Closed-form bounds for a C₂₂H₁₆ hydrocarbon with four hexagons in the Hubbard model

The molecule is C₂₂H₁₆, with the SMILES C=CC=Cc1ccc2cc3cc4ccccc4cc3cc2c1. Its 22 carbons, numbered in that order, have one π orbital each, and the 25 bonds are 1–2–…–22, 5–22, 8–21, 10–19 and 12–17. The Hamiltonian is H = −t Σ hᵢⱼ + U Σ nᵢ↑nᵢ↓, where hᵢⱼ = Σσ (c†ᵢσ cⱼσ + h.c.) hops along a bond. Here t = 1 and U = 2, so energies are in units of t.

We bracket E₀, the lowest energy of this finite lattice model with 22 π electrons, from the bond graph and its spectrum. Working figures are rounded, while bounds come from interval arithmetic.

Bounds are rounded outwards (lower ones down, upper ones up), and working figures to the nearest. Gaps and percentages come from the printed bounds.

The graph is bipartite, with the 11 atoms 1, 3, 5, 7, 9, 11, 13, 15, 17, 19 and 21 on one sublattice and 11 on the other, so by Lieb's theorem the ground state has spin 0. Its adjacency matrix A has no zero eigenvalues, and the eigenvalues are ±x, where y = x² solves y¹¹ − 25y¹⁰ + 265y⁹ − … − 25 = 0. So x = 2.47599, 2.23670, 1.91633, 1.64155, 1.46529, 1.33575, 1.20204, 1.05674, 0.81018, 0.52637 and 0.27070. Dropping the repulsion gives E₀ ≥ −2Σx ≥ −29.876.

At half filling the repulsion equals Σ(nᵢ − 1)². Give each atom all of its repulsion and half of each hop. Its d neighbours act as one orbital with hopping √d/2, so that star's lowest energy is 0.5 − √(0.25 + d). With one of degree 1, 14 of degree 2 and seven of degree 3, E₀ ≥ −0.6181 − 14×1.0000 − 7×1.3028 = −23.7377.

Langer and Mattis's bound splits H − 11 by spin, into two copies of Tσ + 0.5Σsᵢ(nᵢσ − ½), where Tσ is one spin's hopping and sᵢ = 2nᵢ,−σ − 1 = ±1 is conserved. With s the diagonal matrix of those signs, each is at least −½tr√(A² + 0.25 − 0.5(As + sA)). Changing sign on one sublattice reverses only the last term, so by concavity it can be dropped:
E₀ ≥ 11 − tr√(A² + 0.25) ≈ 11 − 2(2.5260 + 2.2919 + 1.9805 + 1.7160 + 1.5482 + 1.4263 + 1.3019 + 1.1691 + 0.9520 + 0.7260 + 0.5686) = −21.4130, and the certified bound is E₀ ≥ −21.413.

Counting closed walks avoids the eigenvalues. From tr A² = 50, Jensen's inequality gives E₀ ≥ 11 − 22√(25/11 + 0.25) ≥ −23.943. The graph has 25 bonds, 35 two-bond paths, 48 three-bond paths, seven three-armed stars and four 6-cycles, so tr A⁴ = 2×25 + 4×35 = 190 and tr A⁶ = 2×25 + 12×35 + 6×48 + 12×7 + 12×4 = 890. The Gauss rule with these moments of y = x² has nodes at the roots of y² − 6y + 5, 1.000 and 5.000, with weights 15.000 and 7.000. It can only overestimate √(y + 0.25), whose fourth derivative is negative, so E₀ ≥ −21.810, which recovers 84% of the 2.530 that Jensen lost.

For upper bounds, let the two spins fill the negative levels of −A with opposite staggered potentials ±Δ. At Δ = 0.2, with ω = √(x² + Δ²), each eigenvalue ±x contributes −x²/ω to the hopping energy and Δ/ω to the total staggered moment.

x | eigenvalues | ω | x²/ω | Δ/ω
2.47599 | 2 | 2.4841 | 2.4679 | 0.0805
2.23670 | 2 | 2.2456 | 2.2278 | 0.0891
1.91633 | 2 | 1.9267 | 1.9060 | 0.1038
1.64155 | 2 | 1.6537 | 1.6295 | 0.1209
1.46529 | 2 | 1.4789 | 1.4518 | 0.1352
1.33575 | 2 | 1.3506 | 1.3211 | 0.1481
1.20204 | 2 | 1.2186 | 1.1857 | 0.1641
1.05674 | 2 | 1.0755 | 1.0383 | 0.1860
0.81018 | 2 | 0.8345 | 0.7866 | 0.2397
0.52637 | 2 | 0.5631 | 0.4920 | 0.3552
0.27070 | 2 | 0.3366 | 0.2177 | 0.5942

The hopping energy is −29.4488, and the moment per atom is m = 0.20153. Each atom's double occupancy is (1 − mᵢ²)/4, and uneven moments only lower the total, so this spin-density wave's repulsion is at most 11(1 − m²) ≈ 10.5532, and E₀ ≤ −18.895. A self-consistent unrestricted determinant reaches −18.945, with |n↑ − n↓| = 0.49 (1), 0.36 (4, 20), 0.34 (9, 18), 0.33 (3, 11, 22), 0.30 (2), 0.24 (7), 0.23 (6), 0.20 (13, 16), 0.19 (5), 0.17 (14, 15), 0.16 (8, 19, 21), 0.15 (10) and 0.14 (12, 17) on the atoms in brackets.

The free determinant Φ can also be mixed with Σ(nᵢ↑ − ½)(nᵢ↓ − ½)Φ. Φ's bond orders pᵢⱼ = (sign A)ᵢⱼ run from 0.447 on 4–5 to 0.872 on 1–2. Before rounding, they have Σp⁴ = 4.0432 over all pairs and Σp³ = 5.8969 over bonds. By Wick's theorem the new state has norm² v = (22 + 2×4.0432)/16 = 1.8804, and lies (29.8753 + 2×5.8969)/(4v) = 5.5399 above Φ. This two-state mixture has about −18.8753 + 2.76995 − √(2.76995² + 4v), and gives E₀ ≤ −20.003.

With the two-state mixture, −21.413 ≤ E₀ ≤ −20.003, a gap of 7.0% of that state's binding energy from separate atoms. Redoing the closed-form constructions at other U, with Δ retuned (to 0, the free determinant, for U ≤ 1), gives:

U | E₀ ≥ | ≤ spin-density wave | ≤ two-state mixture | gap to the best of these
0.5 | −27.310 | −27.125 | −27.208 | 0.37%
1 | −25.081 | −24.375 | −24.696 | 1.6%
4 | −16.237 | −11.478 | −11.250 | 41%
8 | −10.530 | −6.107 | 5.581 | 72%
16 | −5.925 | −3.106 | 38.781 | 91%